Exactly solvable pieces for the spin-1/2 Heisenberg model on the bond-decorated CdSO₄ net, J = (1/4, 1)

Spins 1/2 sit on the infinite CdSO₄ net with an extra site on every bond. Its 3D cell has six sites (A1, A2, B1, B2, C1, C2), and B1(−1,0,0) is B1 shifted by (−1,0,0) cells. Each cell's eight bonds form two symmetry classes:
class 1, J₁ = 1/4: A1–B1, A1–B1(−1,0,0), A2–B2, A2–B2(0,1,0) (making chains)
class 2, J₂ = 1: A1–C1, A1–C2, A2–C1, A2–C2(0,0,−1) (making chains)
H = Σ J Sᵢ·Sⱼ counts each bond once, with ħ = 1. Bound the ground-state energy per site, e.

Decimal bounds are rounded outwards (lower ones down, upper ones up). Gaps and percentages come from the printed numbers.

Let cₖ be the mean of ⟨S·S⟩ over class k. The classes have 2/3 and 2/3 bonds per site, so e = (1/6)c₁ + (2/3)c₂. An operator inequality on a small piece, averaged over its symmetry copies, constrains c₁ and c₂ in any state. Minimizing e under such constraints gives a lower bound. A piece's sites are numbered as listed, and a sum of spins shares its letter with its quantum number.

Single bonds allow −3/4 ≤ c₁, c₂ ≤ 1/4, so e ≥ −5/8, with the optimum c = (−3/4, −3/4).

Stars.
(a) On the two-arm star {A1, C1, C2}, K = S₂+S₃ and T = S₁+K give S₁·K = (1/2)T(T+1) − (1/2)K(K+1) − 3/8, with minimum −1 at (K, T) = (1, 1/2) (next 0 at (0, 1/2), then 1/2 at (1, 3/2)). Its two bonds of class 2 give 2c₂ ≥ −1, which the last optimum's −3/2 violates.
(b) On the three-arm star {A1, B1, C1, C2}, K = S₂+S₃+S₄ and T = S₁+K give S₁·K = (1/2)T(T+1) − (1/2)K(K+1) − 3/8, with minimum −5/4 at (K, T) = (3/2, 1) (next −3/4 at (1/2, 0), then 1/4 at (1/2, 1)). Its bonds 1–2 (class 1) and 1–3, 1–4 (class 2) give c₁ + 2c₂ ≥ −5/4, which the last optimum's −9/4 violates.
By (a) and (b), e = (1/6)(2c₂) + (1/6)(c₁ + 2c₂) ≥ −1/6 − 5/24 = −3/8, now at c = (−1/4, −1/2).

Trial states give upper bounds.
Put B1, B2, C1 and C2 down and A1 and A2 up in every cell. Then 4 of 4 and 4 of 4 bonds are antiparallel, so c = (−1/4, −1/4) and e ≤ −5/24 < −0.2083.
On each antiparallel bond of class 2, with i up and j down, now apply exp(−2iθ SˣᵢSʸⱼ), and write s = sin θ, u = cos θ. These gates commute, and a partner of spin S shortens a site's mean spin by u^(2S). Summing 2S over a site's partners gives m = 2 (A1, A2, C1, C2) and 0 (B1, B2). With g = uᵐ⁻¹, a gated bond's ⟨S·S⟩ is multiplied by gᵢgⱼ + s(gᵢ + gⱼ), and any other's by u^(2S) for each partner that its ends don't share:
  c₁ = −(1/4)u²
  c₂ = −(1/4)u² − (1/2)su
At s = 0.48, c ≈ (−0.1924, −0.4029) and e ≤ −0.3006.
Or isolate the bonds {A1, C2} and {A2, C1}, repeated in every cell, and leave the other two spins unpolarized. Rotation-averaged ground states make all other bonds vanish. So e ≤ (−2 × 3/4)/6 = −1/4 = −0.25.

Each row keeps the pieces above it, except in the last column. Gaps run from the exact fractions above to the −0.3006 of the gated state, relative to its magnitude.
pieces added | inequalities kept for these pieces (the strongest for each left side) | e ≥ | gap | e ≥ from these and single bonds
single bonds | 4 | −0.6250 | 108% | −0.6250
stars | 5 | −0.3750 | 25% | −0.3750
Of the inequalities kept in all rows together, three aren't printed above, as no bound in the table needs them.

So −0.3750 ≤ e ≤ −0.3006. The gated state leaves slack 0.1942 in (a) and 0.2518 in (b). Multiplied by 1/6 and 1/6, that is 44% and 56% of the gap of 0.0744. With e ≤ −0.3006, the inequalities above force −0.697 ≤ c₁ ≤ 0.197; −0.500 ≤ c₂ ≤ −0.276. Separable pairs have c₂ ≥ −1/4, so there are entangled bonds in class 2.

Varying J₁ alone also uses:
  2c₁ + c₂ ≥ −5/4, from equal weights on the three-arm star {A1, B1, C1, B1(−1,0,0)}
  2c₁ + 2c₂ ≥ −3/2, from equal weights on the four-arm star {A1, B1, C1, C2, B1(−1,0,0)}
The bound is then a broken line:
J₁ | optimal c | e ≥
0 to 1 | (−1/4, −1/2) | −1/3 − (1/6)J₁
1 to 2 | (−1/2, −1/4) | −1/6 − (1/3)J₁